Weighted clusters for the spin-1 Heisenberg model with single-ion anisotropy on the star lattice, J = (1, 1), Δ = 1, D = 0.5

Spins 1 sit on the infinite star lattice (3.12²). Its 2D cell has six sites (A1 to A6), and A6(0,−1) is A6 shifted by (0,−1) cells. Each cell's nine bonds form two symmetry classes:
class 1, J₁ = 1: A1–A2, A1–A3, A2–A3, A4–A5, A4–A6, A5–A6 (making triangles)
class 2, J₂ = 1: A1–A6(0,−1), A2–A4, A3–A5(−1,0) (making dimers)
H = Σ J (SˣᵢSˣⱼ + SʸᵢSʸⱼ + Δ SᶻᵢSᶻⱼ) + D Σ (Sᶻᵢ)² counts each bond once, with Δ = 1, D = 0.5 and ħ = 1. Bound the ground-state energy per site, e.

Bounds are rounded outwards (lower ones down, upper ones up). Unless stated otherwise, gaps and percentages come from the printed numbers.

Let t₁, t₂ be the means of ⟨SˣSˣ + SʸSʸ⟩ over each class, z₁, z₂ those of ⟨SᶻSᶻ⟩ over each class and q that of ⟨(Sᶻ)²⟩ over the sites. Then e = t₁ + 0.5 t₂ + z₁ + 0.5 z₂ + 0.5 q. One bond splits by its total Sᶻ, with levels −2, 1, −1, −1, 1, 1. (Sᶻ)² is 0 or 1. Term by term, e ≥ −(3/2) × 2 = −3.0000.

Any state bounds e from above. These repeat a unit along the given cell vectors, perhaps with commuting or disjoint gates on top, so that interval arithmetic can evaluate them on the infinite lattice.
optimized unit | repeated by | e ≤
six unentangled spins | (1,0) (0,1) | −0.7656
two 9-site clusters | (1,0) (1,−3) | −0.9710
two 9-site clusters joined by four 3-site and one 2-site gate | (1,1) (1,−2) | −1.0604

For Anderson's cluster bound, spread one cell's total couplings, 6 for t₁, 3 for t₂, 6 for z₁, 3 for z₂ and 3 for q, over the matching terms in a cluster, to make an operator W. Averaged over its symmetry copies, ⟨W⟩ = 6e in the ground state, so e ≥ λ/6 for its lowest eigenvalue λ. The weights can be tuned, and other terms added with weights that cancel over equivalent places, since neither changes that average. These are five of 18 clusters tried with tuned weights, each the best trade-off of bound and simplicity in its size range, except III, picked as a weaker contrast:
I, A1 with its three neighbours: A1, A6(0,−1), A2, A3
II, A1 with two of its three neighbours and two further sites: A1, A2, A3, A4, A5(−1,0)
III, a class-2 bond with its four neighbours: A1, A6(0,−1), A2, A3, A4(0,−1), A5(0,−1)
IV, a class-2 bond with its four neighbours and one further site: A1, A6(0,−1), A3, A2, A4(0,−1), A5(0,−1), A4
V, a class-2 bond with its four neighbours and three further sites: A1, A6(0,−1), A3, A2, A4(0,−1), A5(0,−1), A4, A5(−1,0), A2(0,−1)

The table has certified lower bounds on e, with the number of free weights in brackets. The gap is from a row's best bound to the best trial state's energy, relative to 1.3937, that state's depth below the infinite-temperature energy 1/3.
cluster | sites | bonds by class | equal weights | tuned weights | added pair terms | added three-site terms | gap | seconds
I | 4 | 3+1 | −1.3685 | −1.2392 (4) | −1.2296 (5) | −1.2287 (7) | 12% | 0.3
II | 5 | 3+2 | −1.2493 | −1.2084 (4) | −1.2053 (8) | −1.2034 (19) | 10% | 0.7
III | 6 | 6+1 | −1.3753 | −1.2343 (3) | −1.2196 (4) | −1.2175 (6) | 11% | 0.8
IV | 7 | 6+2 | −1.2667 | −1.1769 (18) | −1.1662 (45) | −1.1595 (179) | 7.1% | 16
V | 9 | 6+4 | −1.2017 | −1.1539 (24) | −1.1434 (86) | not run | 6.0% | 53
On V, tuned weights close 34% of the gap from −1.2017 and added pair terms 7.4%. The 5 sites of II beat the 6 of III by 0.0141.

Number the sites of II from 1 to 5. Each row's terms share its weight evenly.
for | terms | equal weight | mean in a ground state of that W | tuned weight
t₁ | 1–2, 1–3 | 4 | −0.728 | 3.69
t₁ | 2–3 | 2 | −0.076 | 2.31
t₂ | 2–4, 3–5 | 3 | −1.230 | 3
z₁ | 1–2, 1–3 | 4 | −0.174 | 3.51
z₁ | 2–3 | 2 | −0.120 | 2.49
z₂ | 2–4, 3–5 | 3 | −0.456 | 3
q | 1 | 0.6 | 0.356 | 0.06
q | 2, 3 | 1.2 | 0.574 | 2.48
q | 4, 5 | 1.2 | 0.551 | 0.46
Equal weights let t₁ be −0.728 on 1–2 but −0.076 on the equivalent 2–3. Tuning gives these two terms the weights 1.8 and 2.3, and both means become −0.504 in a mixture of the tuned W's lowest states. For total Sᶻ = 0, 1, 2, 3, 4, W's lowest levels are −7.2508, −7.2499, −6.4049, −3.5328, 2.4184, and no other sector goes below the least of them. With these rounded weights, interval Cholesky factorization proves W ≥ −7.2509, so e ≥ −1.2085. The table's −1.2084 comes from a separate certificate, with the weights tuned to seven decimals.

That optimum still tells apart operators that the lattice makes equivalent. Added terms equalize the sets (a) and (b) in turn, each the best of up to four tried, using two of the four further free weights.
set | added terms | mean just before its turn | weight
(a) | Sᶻ₁Sᶻ₄, Sᶻ₁Sᶻ₅ | 0.093 | −0.93
(a) | Sᶻ₂Sᶻ₅, Sᶻ₃Sᶻ₄ | 0.137 | 0.93
(b) | SˣSˣ + SʸSʸ on 1–4, 1–5 | 0.381 | −0.28
(b) | SˣSˣ + SʸSʸ on 2–5, 3–4 | 0.407 | 0.28
The nine earlier weights are now 3.62, 2.38, 3, 2.72, 3.28, 3, 0.2, 2.76, 0.04. With this rounding, W ≥ −7.2330, so e ≥ −1.2055, a gain of 0.003. With unrounded weights, the two steps bring 79% and 21% of the gain. The table's −1.2053 comes from a separate certificate, with all eight free weights tuned to seven decimals.

The best lower bound is the table's entry for V with added pair terms, whose certificate isn't printed. So −1.1434 ≤ e ≤ −1.0604, which is 0.2948 to 0.3778 below the unentangled state's −0.7656.
uncertified mean | optimum of cluster V | best trial state | difference × coefficient in e
t₁ | −0.4801 | −0.4729 | 0.0072
t₂ | −1.1492 | −1.1075 | 0.0209
z₁ | −0.1674 | −0.1448 | 0.0226
z₂ | −0.3967 | −0.3109 | 0.0429
q | 0.5543 | 0.5330 | −0.0107
The last column adds up to 0.0829, which differs from cluster V's gap of 0.0830 owing to rounding.

Retuning cluster IV, without added terms, at other values of D gives these bounds, beside some of its uncertified means:
D | e ≥ | q
−0.1 | −1.5565 | 0.68
0.1 | −1.4232 | 0.65
0.3 | −1.2964 | 0.62
0.7 | −1.0672 | 0.52
0.9 | −0.9691 | 0.46
1.3 | −0.8109 | 0.34
Used as a trial state at another D, the original ground state has energy e + (q)(D − 0.5), which can't be below that row's bound. Since e ≤ −1.0604, D = 1.3 gives q ≥ (−0.8109 + 1.0604)/0.8 ≥ 0.311 and D = −0.1 gives q ≤ (−1.5565 + 1.0604)/(−0.6) ≤ 0.827.